Two spin-½ fermions on a ring with a lattice of two wells

Two spin-½ fermions (ħ = m = 1) move in the continuum on a ring of circumference 10, with −5 ≤ x ≤ 5, in the potential v(x) = −0.2 cos(πx/2.5). They have the softened dipolar repulsion w(r) = 2/(r² + 1)^(3/2) along the chord r = (10/π)|sin(πΔx/10)|. E is the lowest singlet without flux. What does a flux Φ of half a quantum do?

Bounds, including those on w and one-particle levels, are rounded outwards (lower ones down, upper ones up). Tabulated gaps come from the printed numbers.

The lowest one-particle levels are:
Φ | orbital | free wavenumber | energy to first order in v | certified at least
0 | 1 | 0 | 0 + 0 | −0.025
0 | 2, 3 | ±(1/5)π | 0.197 + 0 ± 0.100 | 0.091, 0.290
0 | 4, 5 | ±(2/5)π | 0.790 + 0 ± 0 | 0.785, 0.809
½ | 1, 2 | ±(1/10)π | 0.049 + 0 ± 0 | 0.017, 0.017
Dropping w gives E ≥ −2 × 0.025 = −0.050, and w ≥ w(10/π) ≥ 0.053 raises that to 0.003.

A preliminary trial state gives E ≤ 0.13. Bazley's inequality w ≥ P[P(w + c)⁻¹P]⁻¹P − c holds for any projection P and shift c > 0. If P keeps the orbital products with energy under the cutoff 0.13 + c, all others stay at or above 0.13, and a finite matrix gives the bound. For the orbitals (1,1) alone, ⟨w⟩ ≈ 0.441 would become 1/3.827 − 0.1 ≈ 0.161 at c = 0.1. The cutoff 0.23 keeps (1,1), (1,2) and (2,2), where 1/(w + 0.1) ≈ [[3.827, 0, −1.885], [0, 1.912, 0], [−1.885, 0, 3.726]]. From unrounded entries and orbital energies, H becomes [[0.199, 0, 0.176], [0, 0.490, 0], [0.176, 0, 0.440]], which gives 0.106. The final trial state's main configurations in the first eight orbitals have these uncertified weights.
orbitals | energy | in that matrix's lowest state | in the final trial state
(1,1) | −2 × 0.025 = −0.050 | 0.7829 | 0.7180
(2,2) | 2 × 0.091 = 0.182 | 0.2171 | 0.2619
(3,3) | 2 × 0.290 = 0.580 | left out | 0.0190
(1,5) | −0.025 + 0.809 = 0.784 | left out | 0.0007
(5,5) | 2 × 0.809 = 1.618 | left out | 0.0002
(4,4) | 2 × 0.785 = 1.570 | left out | 0.0002
all others | – | under 0.0005 | under 0.0005

Rayleigh–Ritz gives upper bounds, and gaps are relative to w's effect, 0.170.
c | cutoff | states | lower | upper | gap | time
0.1 | 0.23 | 3 | 0.106 | 0.145 | 23% | 40 ms
0.7 | 0.83 | 8 | 0.1196 | 0.1213 | 1.0% | 50 ms
3 | 3.13 | 25 | 0.120381 | 0.120472 | 0.054% | 50 ms
10 | 10.13 | 86 | 0.1203985 | 0.1203994 | 0.00053% | 60 ms
At the fixed cutoff 3.13, c = 0.15 gives 0.119962, c = 1.5 gives 0.120317, c = 3 gives 0.120381 and c = 3.3 gives only the omitted states' 3.13 − 3.3 = −0.17. Altogether 0.1203985 ≤ E ≤ 0.1203994. Even without w, the enclosures of the orbital energies would leave a gap of 3.7×10⁻⁷.

The same method encloses the other states.
state | bound without w | main orbitals and weight | lower | upper | minus E
lowest triplet at Φ = 0 | 0.066 | (1,2), over 99% | 0.1528560 | 0.1528604 | [0.0324566, 0.0324619]
lowest singlet at Φ = ½ | 0.034 | degenerate | 0.1489543 | 0.1489549 | [0.0285549, 0.0285564]
lowest triplet at Φ = ½ | 0.034 | degenerate | 0.1263535 | 0.1263595 | [0.0059541, 0.0059610]
The flux raises the ground state by between 0.0059541 and 0.0059610. The ground state is a singlet at Φ = 0 and a triplet at Φ = ½.

Other repulsions give:
w | ground state at Φ = 0 | at Φ = ½ | shift
0.2/(r² + 1)^(3/2) | singlet [−0.01210, −0.01209] | triplet [0.04483, 0.04484] | [0.05692, 0.05694]
0.5/(r² + 1)^(3/2) | singlet [0.02543, 0.02544] | triplet [0.05934, 0.05935] | [0.03390, 0.03392]
1/(r² + 1)^(3/2) | singlet [0.06566, 0.06567] | triplet [0.08256, 0.08257] | [0.01689, 0.01691]
3/(r² + 1)^(3/2) | singlet [0.16507, 0.16508] | triplet [0.16770, 0.16771] | [0.00262, 0.00264]